An exciton in a polarizable monolayer in a magnetic field

The Rytova–Keldysh attraction with screening length r₀ = 5 is v = ∫₀^∞ e^(−t) dt/√(r² + 25t²). In excitonic units the relative motion in the continuum plane has H = −½∇² + V, with V = −v + 0.125r² for equal masses and zero pseudomomentum in a field B = 1. Enclose E, the lowest level with angular momentum m = 0.

Bounds are rounded outwards (lower ones down, upper ones up), and coefficients so as to lower each tangent and raise the parabola. Gaps and percentages come from the printed numbers.

Near 0, v ≈ 0.2 ln(5.615/r) + 0.04r, and far out v ≈ 1/r − 25/r³. Since V ≥ −1/r, the Coulomb level with no nodes, n = 1/2, gives E ≥ −1²/(2·0.5²) = −2. V is convex in 1/r, so it lies above its tangent at r = 0.86, 0.045 − 0.3078/r. Hence E ≥ 0.045 − 0.3078²/(2·0.5²) ≥ −0.1445. V is concave in r², so it lies below the parabola −0.417 + 0.1731r² that touches at r = 1.3. Its frequency is ω = √0.3462, so E ≤ −0.417 + ω ≤ 0.1714.

The positive function ψ = (r + 14)^(112) exp(−8.11r) has
  Hψ/ψ = V − 32.88605 + 0.055/r + 912.32/(r + 14) − 6216/(r + 14)².
Interval arithmetic shows that this exceeds 0.1 everywhere, so by Barta's theorem E does too.
Some values, each from the unrounded v:
r | r·v | V | tangent | parabola | Hψ/ψ
0.03 | 0.0314 | −1.05 | −10.2 | −0.417 | 1.35
0.1 | 0.0809 | −0.808 | −3.03 | −0.415 | 0.293
0.3 | 0.179 | −0.586 | −0.981 | −0.401 | 0.112
0.6 | 0.281 | −0.424 | −0.468 | −0.355 | 0.108
0.9 | 0.358 | −0.296 | −0.297 | −0.277 | 0.110
1 | 0.379 | −0.254 | −0.263 | −0.244 | 0.109
2 | 0.538 | 0.231 | −0.109 | 0.275 | 0.111
3 | 0.637 | 0.913 | −0.0576 | 1.14 | 0.202
6 | 0.793 | 4.37 | −0.00630 | 5.81 | 1.57

Temple's E ≥ ⟨H⟩ − variance/(ρ − ⟨H⟩) needs a floor ρ under all but one level of m = 0. The tangent at r = 1.6, with n = 3/2, gives 0.8129 − 1.274²/(2·1.5²) ≥ 0.4522. Counting nodes in a staircase below V gives ρ = 1.17. The trial φ = (1 + 1.3r)exp(−1.3r) has Hφ = (1.69 − 1.0985r)exp(−1.3r) + Vφ, so ⟨H⟩ ≈ 0.2817 − 0.3906 + 0.2465 = 0.1376, the first term being kinetic, with variance 0.04799. Subtracting 0.04799/1.032 gives E ≥ 0.091.

Lehmann's and Ritz's bounds from (1 + αr)exp(−αr), with a geometric sequence of α chosen afresh in each row. The moments (uncertified) are Ritz's, and the variance is that of the mixture with the highest Temple bound. Gaps are relative to the last ⟨v⟩.
functions | first α | ratio | ⟨r⟩ | ⟨v⟩ | variance | lower | upper | gap/⟨v⟩ | seconds, given the α
1 | 1.3 | – | 1.20 | 0.391 | 0.048 | 0.091 | 0.138 | 0.12 | 0.03
2 | 1.7 | 1.2 | 1.15 | 0.391 | 0.014 | 0.109 | 0.121 | 0.031 | 0.02
3 | 2 | 1.2 | 1.14 | 0.391 | 0.0051 | 0.1150 | 0.1182 | 0.0082 | 0.02
5 | 0.9 | 1.3 | 1.15 | 0.391 | 0.0012 | 0.11680 | 0.11741 | 0.0016 | 0.03
8 | 1 | 1.2 | 1.15 | 0.391 | 1.7e-4 | 0.117229 | 0.117270 | 1.0e-4 | 0.04
12 | 2 | 1.2 | 1.15 | 0.391 | 3.0e-6 | 0.1172633 | 0.1172661 | 7.2e-6 | 0.06
17 | 1 | 1.2 | 1.15 | 0.391 | 6.2e-7 | 0.11726514 | 0.11726573 | 1.5e-6 | 0.09

So 0.11726514 ≤ E ≤ 0.11726573. Half of the variance comes from r < 3.0 with one function, and from r < 0.0058 with 17. Relative to ⟨v⟩, the earlier lower bounds fall short of the best upper one by 542% (Coulomb), 67% (tangent) and 4.4% (Barta).

Varying r₀:
r₀ | tangent | parabola | lower | upper
1.75 | −0.453 | −0.029 | −0.16927 | −0.16925
3.5 | −0.2352 | 0.1067 | 0.03145 | 0.03147
5 | −0.1445 | 0.1714 | 0.11726 | 0.11727
7 | −0.0715 | 0.2268 | 0.18729 | 0.18730
14 | 0.0457 | 0.3206 | 0.30023 | 0.30024